Vibrational levels v = 0 to 5 of ²⁴Mg⁶⁹Ga

The ²Π state of ²⁴Mg⁶⁹Ga, not rotating and with electron spin ignored, is modelled in cm⁻¹ on the whole line by

H = −2.425 d²/dx² + V, V = 2786y² + 50y³ − 290y⁴ − 140y⁵, y = 1 − e⁻ˣ < 1.

Here x = 1.6(r − 2.848) for a bond length r in Å, and the reduced mass 17.793 u gives the kinetic coefficient K = 2.425. V was fitted to CCSD(T)/def2-TZVPP energies from 2.54 to 3.60 Å (rms error 0.3 cm⁻¹ about its unrounded minimum) and made to keep a single well outside that range; the rounded numbers define H.

Enclose the eigenvalues E₀ < … < E₅. Could a single Morse curve have these 6 levels? All claims are about this model, not about experiment.

Bounds, including derived ones and any figure marked "at least", are rounded outwards (lower ones down, upper ones up). Unless stated otherwise, widths and differences come from the printed numbers.

A lower bound on E₅ from a trial function needs one on E₆ first. The Morse curve M = 2406y² lies under V, since V − M ≈ 380y² + 50y³ − 290y⁴ − 140y⁵ is never negative for y ≤ 1 (Sturm's theorem). Its levels, 152.7685(v + ½) − 2.425(v + ½)², are lower bounds by the min–max principle: E₀ ≥ 75.7, E₁ ≥ 223.6, E₂ ≥ 366.7, E₃ ≥ 504.9, E₄ ≥ 638.3, E₅ ≥ 766.8 and E₆ ≥ 890.5.

As trial functions take φ_v = exp(−(32.92 − v)x − 33.4e⁻ˣ) L_v^(65.84 − 2v)(66.8e⁻ˣ), with L a Laguerre polynomial. They are the eigenfunctions of a Morse curve close to 2705.2(y + 0.000599)², and their mean energies ε and variances σ² are rational. Kato's inequalities, ε − σ²/(β − ε) ≤ E_v ≤ ε + σ²/(ε − α) for E_(v−1) ≤ α < ε < β ≤ E_(v+1), pass each level's best bound so far to its neighbour. Going down, the first step is 820.23672 − 12.930/(890.5 − 820.23672) for E₅. Going up from E₀ ≤ 81.4175, the first step is 240.31862 + 2.4156/158.90112 for E₁.

v | ε | σ² | lower | upper
0 | 81.41746 | 1.430 | 81.4084 | 81.4175
1 | 240.31862 | 2.4156 | 240.3028 | 240.3339
2 | 393.67616 | 4.1369 | 393.6481 | 393.7032
3 | 541.46271 | 5.0947 | 541.4268 | 541.4972
4 | 683.65561 | 6.6240 | 683.6070 | 683.7023
5 | 820.23672 | 12.930 | 820.0527 | 820.3315

Lehmann's method uses all functions at once: if (H − λ)(H − 890.5) is negative on a j-dimensional space, at least j levels lie between λ and 890.5, and as at most 6 lie below that, E_(6−j) > λ. Take exp(−(27.92 + k)x − 33.4e⁻ˣ) for k = 0, …, N − 1, which span φ₀ to φ₅ at N = 6. With Ritz values from above, the widths, in parts per million of the fundamental (158.9 cm⁻¹), are as follows. The first row is the table above, and the others are taken before rounding. Only the first row's time includes optimizing the exponents.

functions | E₀ | E₁ | E₂ | E₃ | E₄ | E₅ | time
one each | 57 | 200 | 350 | 440 | 600 | 1800 | 500 ms
N = 6 | 0.20 | 2.8 | 11 | 49 | 160 | 1100 | 7 ms
N = 10 | <0.001 | <0.001 | <0.001 | 0.0033 | 0.13 | 230 | 10 ms
N = 14 | <0.001 | <0.001 | <0.001 | <0.001 | <0.001 | 0.97 | 10 ms

Combining the same 6 functions divides the width by 290 for E₀, and by 1.6 for E₅. For v = 3, ε is provably below E_v (by 0.0012), so the mean alone would have been a false upper bound. The best of these enclosures for ²⁴Mg⁶⁹Ga, rounded outwards, are:

v | E_v | E_v − 2E_(v−1) + E_(v−2)
0 | [81.41316, 81.41317] | –
1 | [240.31110, 240.31111] | –
2 | [393.67314, 393.67315] | [−5.53592, −5.53588]
3 | [541.46394, 541.46395] | [−5.57126, −5.57122]
4 | [683.65026, 683.65027] | [−5.60450, −5.60446]
5 | [820.20131, 820.20148] | [−5.63529, −5.63509]

A Morse spectrum has equal second differences, so these levels are not one. Extrapolating it from the lowest three gives 10E₂ − 15E₁ + 6E₀ for v = 5. That lies in [820.54371, 820.54402], and is too high by at least 0.34 cm⁻¹.

Gaps and ratios use the printed bounds unless stated. Intermediate decimals and uncertified values are each rounded from full precision.